Frustrated array of π junctions on the kagome lattice: moment bootstrap

On the infinite kagome lattice (corner-sharing triangles), each site has a phase θ and an integer charge n = −i∂/∂θ. A site has 4 neighbours. With θ_ij = θ_i − θ_j,
H = ½ Σ n_i² + (2/3) Σ_⟨ij⟩ cos θ_ij.
Bound the ground-state energy per site, e.

Bounds and proved ranges are rounded outwards (lower ends down, upper ends up). Gaps come from the rounded bounds.

A first lower bound is an uncertainty relation. Let C + iS = −(2/3) Σ_j exp i(θ − θ_j) around a site, so that C² + S² ≤ 64/9. For A = n − i(0.4)S, A†A ≥ 0 reads n² ≥ 0.4C − 0.16S². A site's energy is at least ½n² − ½C ≥ 0.08C² − 0.3C − 128/225, so e ≥ −0.851.

Trial states give the upper bounds −0.160 from a mean-field product with |⟨exp iθ⟩| = 0.74; −0.178 from a product of clusters of 3 sites.

The bootstrap works with the moments of a large periodic lattice's ground state, which stays a ground state when averaged over the space group, complex conjugation, the global phase and (θ, n) → (−θ, −n). Let 1 be a neighbour of site 0, with a prime for another such neighbour, and average over the choices. Products are Weyl-ordered. Then
e = ½⟨n²⟩ + (4/3)⟨cos(θ₀ − θ₁)⟩.
Minimizing this under constraints that the ground state obeys gives a lower bound. For any operators O, the matrix ⟨O†O′⟩ is positive (positivity), and ⟨[H, O]⟩ = 0 (stationarity). As no O can lower the energy, the matrix G(O, O′) = ½⟨O†[H, O′] + O′†[H, O]⟩ is positive too (stability). For example,
⟨[H, n₀ exp i(θ₀ − θ₁)]⟩ = 1/3 + ⟨cos(θ₁ − θ₁′)⟩ − ⟨n₀n₁ cos(θ₀ − θ₁)⟩ + ⟨n₀² cos(θ₀ − θ₁)⟩ − (1/3)⟨cos(2θ₀ − 2θ₁)⟩ − ⟨cos(2θ₀ − θ₁ − θ₁′)⟩ = 0
G(n, n) = −(4/3)⟨cos(θ₀ − θ₁)⟩
G(exp(iθ), exp(iθ)) = 1/2
G(n exp(iθ), n exp(iθ)) = 1/8 + (3/2)⟨n²⟩ − (4/3)⟨cos(θ₀ − θ₁)⟩
G(exp(iθ), n exp(iθ)) = 1/4 + ⟨n²⟩

The first rung is positivity for the operators 1, n₀, and n_j and exp ±iθ_0j for the 4 neighbours j of site 0. Later rungs add stationarity and stability, which grow with the moments in use, and these groups of operators (not counting any that the first rung has):
phases (27 operators): exp iθ within three steps
far (28 operators): n and exp iθ_ij on bonds with an end within one step
two-step (28 operators): exp iθ_ik for two-step paths ijk that contain site 0
doubles (44 operators): exp 2iθ_ij on bonds at site 0, and exp ±i(θ_ji + θ_jk) for paths ijk that contain site 0
kicks (26 operators): exp iθ_i times 1, n_i, n_j or exp iθ_ij on the same bonds
currents (16 operators): n_i exp ±iθ_ij there
Each dual certificate is checked in interval arithmetic. Its residual is controlled by a priori bounds from ⟨n²⟩ ≤ 2.7, which holds because e is at most the energy of n = 0.

Each row keeps the earlier constraints. Where there was a choice, the first column shows the gap that each candidate would leave, and the best was taken. Gaps to −0.178 are relative to the best trial state's gain over the state n = 0, which is 0.178.
gap if added | added | moments | largest matrix | e ≥ | gap | seconds (other candidates excluded)
– | first rung | 11 | 14 | −0.379 | 113% | 0.01
phases 113%, far 107%, two-step 93%, doubles 76%, kicks 77%, currents 78%, stationarity 113%, stability 113% | doubles | 114 | 58 | −0.313 | 76% | 0.06
phases 76%, far 66%, two-step 62%, kicks 67%, currents 59%, stationarity 76%, stability 76% | currents | 139 | 74 | −0.283 | 59% | 0.09
phases 59%, far 55%, two-step 53%, kicks 59%, stationarity 58%, stability 58% | two-step | 248 | 102 | −0.273 | 53% | 0.2
phases 53%, far 52%, kicks 53%, stationarity 53%, stability 53% | far | 333 | 126 | −0.271 | 52% | 0.4
phases 52%, kicks 52%, stationarity 52%, stability 52% | stationarity | 333 | 126 | −0.270 | 52% | 0.3
phases 52%, kicks 52%, stability 51% | stability | 630 | 126 | −0.269 | 51% | 0.9
phases 51%, kicks 51% | phases | 640 | 126 | −0.269 | 51% | 1
– | kicks | 767 | 126 | −0.269 | 51% | 2
The last rung has 77 stationarity equations. Its gap is 56% without currents, 54% without doubles, 52% without two-step, 52% without far, 52% without stability, 52% without stationarity and still 51% without phases or without kicks.

Some optimal moments of the first and last rungs follow. They are uncertified, and quantities at an optimum use their unrounded values. Extremizing a moment on the last rung, with the energy held below the best trial state's, proves a range for it. A dash marks a first-rung moment that isn't in e.
moment | first rung | last rung | proved range
⟨n²⟩ | 0.22 | 0.28 | 0.14 to 0.56
⟨cos(θ₀ − θ₁)⟩ | −0.37 | −0.30 | −0.35 to −0.18
⟨n₀n₁⟩ | – | −0.06 | −0.18 to 0.13
⟨cos(2θ₀ − 2θ₁)⟩ | – | −0.03 | −0.13 to 0.20
At the last optimum, G(exp(iθ), n exp(iθ))² ≤ G(exp(iθ), exp(iθ)) G(n exp(iθ), n exp(iθ)) reads 0.527² ≤ 0.500 × 0.947. In all, −0.269 ≤ e ≤ −0.178. Fitted to the last rung's moments, the operator A ≈ n₀ + 0.44i Σ_j sin θ_0j + 0.046i Σ_j sin 2θ_0j has ⟨A†A⟩ = 0.0055 before rounding, against 0.28 for its first term alone, so its square is a nearly tight constraint.

With doubles, currents, two-step, far and stationarity added, at other Josephson couplings:
factor | e ≥ | trial state's e | ⟨n²⟩
1/4 | −0.026 | −0.011 | 0.030 to 0.114
1/2 | −0.090 | −0.039 | 0.07 to 0.32
2 | −0.72 | −0.60 | 0.31 to 0.87
4 | −1.73 | −1.60 | 0.62 to 1.23